Anticommuting sets for the Ising model in a tilted field on the complete bipartite graph of 2 + 3 sites

Each site has a spin ½ with Pauli matrices X, Y, Z, and a string is a product of these. Enclose the lowest eigenvalue E₀ of
  (a) H = −2Z₁Z₃ − 2Z₁Z₄ − 2Z₁Z₅ − 2Z₂Z₃ − 2Z₂Z₄ − 2Z₂Z₅ − 5X₁ − 5X₂ − 5X₃ − 5X₄ − 5X₅ − Z₁ − Z₂ − 2Z₃ − 2Z₄ − 2Z₅
  (b) H = −3Z₁Z₃ − 3Z₁Z₄ − 3Z₁Z₅ − 3Z₂Z₃ − 3Z₂Z₄ − 3Z₂Z₅ − X₁ − X₂ − 2X₃ − 2X₄ − 2X₅ − 2Z₁ − 2Z₂ − 2Z₃ − 2Z₄ − 2Z₅

Bounds are rounded outwards (lower ones down, upper ones up). Percentages come from the rounded numbers as printed.

(a) Giving each term its own lowest eigenvalue, E₀ ≥ −45. These terms anticommute:
  Z₁Z₃ with X₁, X₃
  Z₁Z₄ with X₁, X₄
  Z₁Z₅ with X₁, X₅
  Z₂Z₃ with X₂, X₃
  Z₂Z₄ with X₂, X₄
  Z₂Z₅ with X₂, X₅
  X₁ with Z₁
  X₂ with Z₂
  X₃ with Z₃
  X₄ with Z₄
  X₅ with Z₅
A sum Σ aP of mutually anticommuting strings squares to Σ a², so it is at least −√(Σ a²). Splitting the terms into such groups,
  −5X₁ − 2Z₁Z₃ ≥ −√(25 + 4) = −√29
  −5X₂ − 2Z₂Z₃ ≥ −√(25 + 4) = −√29
  −5X₃ − 2Z₃ ≥ −√(25 + 4) = −√29
  −5X₄ − 2Z₄ ≥ −√(25 + 4) = −√29
  −5X₅ − 2Z₅ ≥ −√(25 + 4) = −√29
  −Z₁ − Z₂ − 2Z₁Z₄ − 2Z₂Z₄ − 2Z₁Z₅ − 2Z₂Z₅ ≥ −10 (term by term)
and E₀ ≥ −10 − 5√29 ≥ −36.9259.

Putting a = ⟨P⟩ gives Σ⟨P⟩² ≤ 1 on any such set. These inequalities can be added with weights, even where the sets overlap. The weighted sets
  1 × {X₁, Z₁}
  1 × {X₂, Z₂}
  2 × {X₃, Z₃}
  2 × {Z₁Z₃, X₁}
  2 × {Z₂Z₃, X₃}
  2 × {X₄, Z₄}
  1 × {Z₁Z₄, X₁}
  1 × {Z₁Z₄, X₄}
  1 × {Z₂Z₄, X₂}
  1 × {Z₂Z₄, X₄}
  2 × {X₅, Z₅}
  2 × {Z₁Z₅, X₅}
  2 × {Z₂Z₅, X₂}
add up to 2⟨Z₁Z₃⟩² + 2⟨Z₁Z₄⟩² + 2⟨Z₁Z₅⟩² + 2⟨Z₂Z₃⟩² + 2⟨Z₂Z₄⟩² + 2⟨Z₂Z₅⟩² + 4⟨X₁⟩² + 4⟨X₂⟩² + 4⟨X₃⟩² + 4⟨X₄⟩² + 4⟨X₅⟩² + ⟨Z₁⟩² + ⟨Z₂⟩² + 2⟨Z₃⟩² + 2⟨Z₄⟩² + 2⟨Z₅⟩² ≤ 20. By Cauchy–Schwarz, with each squared coupling divided by its coefficient in that sum,
  ⟨H⟩² ≤ 20·(4/2 + 4/2 + 4/2 + 4/2 + 4/2 + 4/2 + 25/4 + 25/4 + 25/4 + 25/4 + 25/4 + 1 + 1 + 4/2 + 4/2 + 4/2) = 1025,
so E₀ ≥ −5√41 ≥ −32.0157.

For an upper bound, take these blocks side by side (unnormalized, with Z = 1 on ↑):
  5|↑↑⟩ + 2|↑↓⟩ + 2|↓↑⟩ + |↓↓⟩ on sites 1 and 3, with ⟨X₁⟩ = ⟨Z₁⟩ = ⟨X₃⟩ = ⟨Z₃⟩ = 12/17, ⟨Z₁Z₃⟩ = 9/17
  5|↑↑⟩ + 2|↑↓⟩ + 2|↓↑⟩ + |↓↓⟩ on sites 2 and 4, with ⟨X₂⟩ = ⟨Z₂⟩ = ⟨X₄⟩ = ⟨Z₄⟩ = 12/17, ⟨Z₂Z₄⟩ = 9/17
  2|↑⟩ + |↓⟩ on site 5, with ⟨X₅⟩ = 4/5, ⟨Z₅⟩ = 3/5
A term's mean is the product of its parts' means in the blocks. This gives ⟨H⟩ = −2·(9/17) − 2·(12/17)·(12/17) − 2·(12/17)·(3/5) − 2·(12/17)·(12/17) − 2·(9/17) − 2·(12/17)·(3/5) − 5·(12/17) − 5·(12/17) − 5·(12/17) − 5·(12/17) − 5·(4/5) − 12/17 − 12/17 − 2·(12/17) − 2·(12/17) − 2·(3/5) ≤ −29.3577.

Hence −32.0157 ≤ E₀ ≤ −29.3577, a gap of 9.1% of the trial energy's depth below the spectrum's mean (at 0). Numerically (uncertified) E₀ ≈ −29.6318, so the lower bound has 90% of the slack. In the numerical ground state the sets have Σ⟨P⟩² ≈ 0.97, 0.97, 0.98, 0.78, 0.80, 0.98, 0.78, 0.80, 0.78, 0.80, 0.98, 0.80, 0.78. Equality in the bound would need, among other things, ⟨X₁⟩ ≈ 0.78, ⟨X₂⟩ ≈ 0.78 and ⟨Z₁Z₃⟩ ≈ 0.62, where that state has 0.73, 0.73 and 0.50.

(b) Term by term, E₀ ≥ −36. Grouping the terms,
  −X₁ − 3Z₁Z₃ ≥ −√(1 + 9) = −√10
  −X₂ − 3Z₂Z₄ ≥ −√(1 + 9) = −√10
  −2X₃ − 3Z₂Z₃ ≥ −√(4 + 9) = −√13
  −2X₄ − 3Z₁Z₄ ≥ −√(4 + 9) = −√13
  −2X₅ − 3Z₁Z₅ ≥ −√(4 + 9) = −√13
  −2Z₁ − 2Z₂ − 2Z₃ − 2Z₄ − 2Z₅ − 3Z₂Z₅ ≥ −13 (term by term)
and E₀ ≥ −13 − 2√10 − 3√13 ≥ −30.1413.

The weighted sets
  2 × {X₁, Z₁}
  2 × {X₂, Z₂}
  2 × {X₃, Z₃}
  1 × {Z₁Z₃, X₁}
  2 × {Z₁Z₃, X₃}
  3 × {Z₂Z₃, X₃}
  2 × {X₄, Z₄}
  1 × {Z₁Z₄, X₁}
  2 × {Z₁Z₄, X₄}
  1 × {Z₂Z₄, X₂}
  2 × {Z₂Z₄, X₄}
  2 × {X₅, Z₅}
  3 × {Z₁Z₅, X₅}
  1 × {Z₂Z₅, X₂}
  2 × {Z₂Z₅, X₅}
add up to 3⟨Z₁Z₃⟩² + 3⟨Z₁Z₄⟩² + 3⟨Z₁Z₅⟩² + 3⟨Z₂Z₃⟩² + 3⟨Z₂Z₄⟩² + 3⟨Z₂Z₅⟩² + 4⟨X₁⟩² + 4⟨X₂⟩² + 7⟨X₃⟩² + 6⟨X₄⟩² + 7⟨X₅⟩² + 2⟨Z₁⟩² + 2⟨Z₂⟩² + 2⟨Z₃⟩² + 2⟨Z₄⟩² + 2⟨Z₅⟩² ≤ 28. By Cauchy–Schwarz,
  ⟨H⟩² ≤ 28·(9/3 + 9/3 + 9/3 + 9/3 + 9/3 + 9/3 + 1/4 + 1/4 + 4/7 + 4/6 + 4/7 + 4/2 + 4/2 + 4/2 + 4/2 + 4/2) = 2546/3,
so E₀ ≥ −29.1319.

For an upper bound, take these blocks side by side:
  7|↑↑⟩ + |↑↓⟩ on sites 1 and 5, with ⟨X₁⟩ = 0, ⟨Z₁⟩ = 1, ⟨X₅⟩ = 7/25, ⟨Z₅⟩ = ⟨Z₁Z₅⟩ = 24/25
  7|↑↑↑⟩ + |↑↑↓⟩ + |↑↓↑⟩ on sites 2, 3 and 4, with ⟨X₂⟩ = 0, ⟨Z₂⟩ = 1, ⟨X₃⟩ = ⟨X₄⟩ = 14/51, ⟨Z₃⟩ = ⟨Z₄⟩ = ⟨Z₂Z₃⟩ = ⟨Z₂Z₄⟩ = 49/51
This gives ⟨H⟩ = −3·(49/51) − 3·(49/51) − 3·(24/25) − 3·(49/51) − 3·(49/51) − 3·(24/25) − 2·(14/51) − 2·(14/51) − 2·(7/25) − 2 − 2 − 2·(49/51) − 2·(49/51) − 2·(24/25) ≤ −28.7105.

Hence −29.1319 ≤ E₀ ≤ −28.7105, a gap of 1.5% of the trial energy's depth below the spectrum's mean (at 0). Numerically E₀ ≈ −28.8327, so the lower bound has 71% of the slack. In the ground state the sets have Σ⟨P⟩² ≈ 1.00, 1.00, 1.00, 0.94, 0.99, 0.99, 1.00, 0.94, 0.99, 0.94, 0.99, 1.00, 0.99, 0.94, 0.99. Equality in the bound would need, among other things, ⟨X₄⟩ ≈ 0.32, ⟨X₁⟩ ≈ 0.24 and ⟨X₂⟩ ≈ 0.24, where that state has 0.24, 0.09 and 0.09.